Delsarte–Yudin bounds for 154 particles on the sphere S⁴ with the softened repulsion 1/(r² + 0.2)

N = 154 classical particles lie on the unit sphere in ℝ⁵, and r is the chord between two. The energy E sums 1/(r² + 0.2) over all 11781 pairs, and E₀ is its minimum.

Bounds are rounded outwards (lower ones down, upper ones up). Gaps come from the printed bounds, and shares of the gap are rounded so that they add up.

With t = x·y = 1 − r²/2, a pair has f(t) = 1/(2.2 − 2t). The zonal polynomials of S⁴ are P₁ = t, P₂ = (5t² − 1)/4, P₃ = (7t³ − 3t)/4, P₄ = (21t⁴ − 14t² + 1)/8, P₅ = (33t⁵ − 30t³ + 5t)/8, P₆ = (429t⁶ − 495t⁴ + 135t² − 5)/64, … By the addition theorem, each structure factor S_k = 1 + (1/77) Σ_pairs P_k(t) is a sum of squares. For h = Σ c_k P_k,
E = 11858 c₀ − 77 h(1) + Σ_pairs (f − h) + 77 Σ_(k≥1) c_k S_k,
so E₀ ≥ 11858 c₀ − 77 h(1) if h ≤ f and c₁, c₂, … ≥ 0.

Where should h touch f? The uniform moments are ⟨t^j⟩ = 0, 1/5, 0, 3/35, 0, 1/21, 0, 1/33, 0, … If S₁ to S_m vanished, a particle's 153 partners would have Σ t^j = 154⟨t^j⟩ − 1 = −1, 149/5, −1, 61/5, −1, 19/3, −1, 11/3, −1, … up to j = m. Rule m, the Gauss or Radau quadrature for these sums, puts w partners at each root t of a polynomial. As f's derivatives are nonnegative, its Hermite interpolant there is an h ≤ f. Each has c_k ≥ 0, and proves E₀ ≥ 77 Σ w f. The last column is the rule's own 1 + Σ w P_(m+1)(t), which no real configuration can make negative. All entries are calculated from the unrounded t and w.
m | polynomial | t (w) | f(t) | lower bound | S_(m+1)
1 | 153t + 1 | −0.007 (153) | 0.4519 | 5323 | −37
2 | (t + 1)(95t − 18) | −1 (25.21), 0.189 (127.79) | 0.2381, 0.5491 | 5865 | −41
3 | 185t² + 5t − 36 | −0.455 (75.29), 0.428 (77.71) | 0.3216, 0.7439 | 6315 | −17
4 | (t + 1)(126t² − 31t − 18) | −1 (7.42), −0.274 (87.24), 0.520 (58.34) | 0.2381, 0.3638, 0.8628 | 6455 | −18
5 | 469t³ + 35t² − 191t − 5 | −0.664 (34.24), −0.026 (80.06), 0.615 (38.71) | 0.2835, 0.4440, 1.032 | 6559.1 | −8.7
6 | (t + 1)(93t³ − 21t² − 31t + 3) | −1 (2.86), −0.525 (47.47), 0.093 (72.16), 0.658 (30.51) | 0.2381, 0.3076, 0.4967, 1.131 | 6593.3 | −8.5
7 | 78t⁴ + 15t³ − 47t² − 5t + 3 | −0.779 (16.2), −0.326 (54.26), 0.218 (58.86), 0.694 (23.69) | 0.2661, 0.3507, 0.5671, 1.231 | 6613.38 | −3.6
8 | (t + 1)(99t⁴ − 6t³ − 54t² + 2t + 3) | −1 (1.18), −0.685 (23.97), −0.232 (54.36), 0.271 (52.15), 0.706 (21.34) | 0.2381, 0.2802, 0.3755, 0.6028, 1.270 | 6618.09 | −1.4
9 | 231t⁵ + 165t⁴ − 150t³ − 90t² + 15t + 5 | −0.898 (4.23), −0.618 (26.04), −0.193 (52.18), 0.285 (49.73), 0.709 (20.82) | 0.2503, 0.2911, 0.3867, 0.6137, 1.279 | 6618.81 | 4.9
At m = 10, the rule has a root outside (−1, 1). Rule 9 has S₁₁ = 5.4, S₁₂ = −3.6, S₁₃ = −1.4, S₁₄ = 2.5, S₁₅ = 0.79.

For an explicit h of degree 5, round the nodes to −0.7, −0.7, 0, 0, 0.6, 0.6 (doubled where h is tangent). Calculated unrounded and shown to 5 decimals, f's divided differences are
order 0: 0.27778, 0.27778, 0.45455, 0.45455, 1, 1
order 1: 0.15432, 0.25253, 0.41322, 0.90909, 2
order 2: 0.14029, 0.22957, 0.82645, 1.81818
order 3: 0.12754, 0.45914, 1.65289
order 4: 0.25508, 0.91827
order 5: 0.51015
h = 0.27778 + 0.15432(t + 0.7) + 0.14029(t + 0.7)² + 0.12754(t + 0.7)²t + 0.25508(t + 0.7)²t² + 0.51015(t + 0.7)²t²(t − 0.6)
= 0.45455 + 0.41322t + 0.29385t² + 0.30609t³ + 0.6632t⁴ + 0.51015t⁵
= 0.57016 + 0.66587 P₁ + 0.58878 P₂ + 0.43992 P₃ + 0.25265 P₄ + 0.12367 P₅.
Here f − h = (t + 0.7)²t²(t − 0.6)² f⁽⁶⁾(ξ)/720 ≥ 0, h(1) = 2.6411 and E₀ ≥ 6557.

Rule 9 violates S₁₂ ≥ 0. Linear programs go further, with h ≤ f proved in interval arithmetic.
degree | k > 9 held at S_k ≈ 0 | nearest shells t (w) with w ≥ 0.01, uncertified | lower bound | next S_k ≤ −0.002 (k ≤ 28) | seconds
12 | 12 | −0.17 (48.78), 0.29 (48.75), 0.709 (20.7) | 6618.93 | S₁₃ = −3.9 | 0.1
13 | 12, 13 | −0.055 (29.44), 0.304 (44.89), 0.711 (20.43) | 6619.13 | S₁₄ = −1.5 | 0.1
14 | 12, 13, 14 | 0.014 (24.68), 0.313 (41.93), 0.711 (20.3) | 6619.21 | S₁₅ = −0.79 | 0.2
15 | 12, 13, 14, 15 | 0.052 (23.02), 0.319 (40.06), 0.711 (20.25) | 6619.24 | S₁₉ = −0.62 | 0.2
28 | 12, 13, 14, 15, 19 | 0.069 (21.47), 0.32 (39.36), 0.711 (20.23) | 6619.25 | – | 0.3

The best of 346 numerical descents has, numerically, 104 kinds of site, with t from −1 to 0.798. Its verified energy gives 6619.25 ≤ E₀ ≤ 6621.97. Random positions average 6894.8, so the correlation energy (the amount that the upper bound saves) is 272.8. Relative to the correlation energy, the gap is 476% at degree 1, 277% at 2, 113% at 3, 61% at 4, 23% at 5, 11% at 6, 3.1% at 7, 1.4% at 8, 1.2% at 9, 1.1% at 12, 1.0% at 13, 1.0% at 14, 1.0% at 15 and 1.0% at 28.

Of the remaining gap of 2.72, Σ (f − h) supplies 30.4% (all shares are uncertified, and from unrounded values). Here the trial's pairs are assigned to the relaxed optimum's nearest shell in t:
r | partners, relaxed | partners, trial | share of gap
0.760 | 20.2 | 20.87 | 27.3%
1.166 | 39.4 | 38.17 | 2.7%
1.364 | 21.5 | 23.94 | 0.1%
1.554 | 24.1 | 19.51 | under 0.1%
1.629 | 24.2 | 27.29 | under 0.1%
1.799 | 8.67 | 8.25 | under 0.1%
1.861 | 13.9 | 13.87 | 0.1%
1.995 | 1.10 | 1.12 | 0.2%
The S_k supply 69.6%, with 11.7% from those that the next table leaves out. Forbidding P_k at degree 28 adds the last column to the relative gap. A 0 means zero within the solvers' tolerance.
k | c_k | relaxed S_k | trial S_k | share of gap | loss
1 | 0.701 | 0 | 7.7×10⁻¹¹ | under 0.1% | 1100%
2 | 0.676 | 0 | 4.2×10⁻⁵ | 0.1% | 405%
7 | 0.0910 | 0 | 0.025 | 6.4% | 7.6%
8 | 0.0363 | 0 | 0.27 | 27.7% | 1.2%
9 | 0.00875 | 0 | 0.78 | 19.4% | 0.076%
10 | 0 | 6.4 | 4.9 | 0% | 0
11 | 0 | 0.86 | 0.49 | 0% | 0
12 | 0.00232 | 0 | 0.66 | 4.3% | 0.11%

No slack term can exceed the gap, so a ground state has S₁ ≤ 2.72/(77c₁) ≤ 0.051, or |Σx| ≤ 2.9.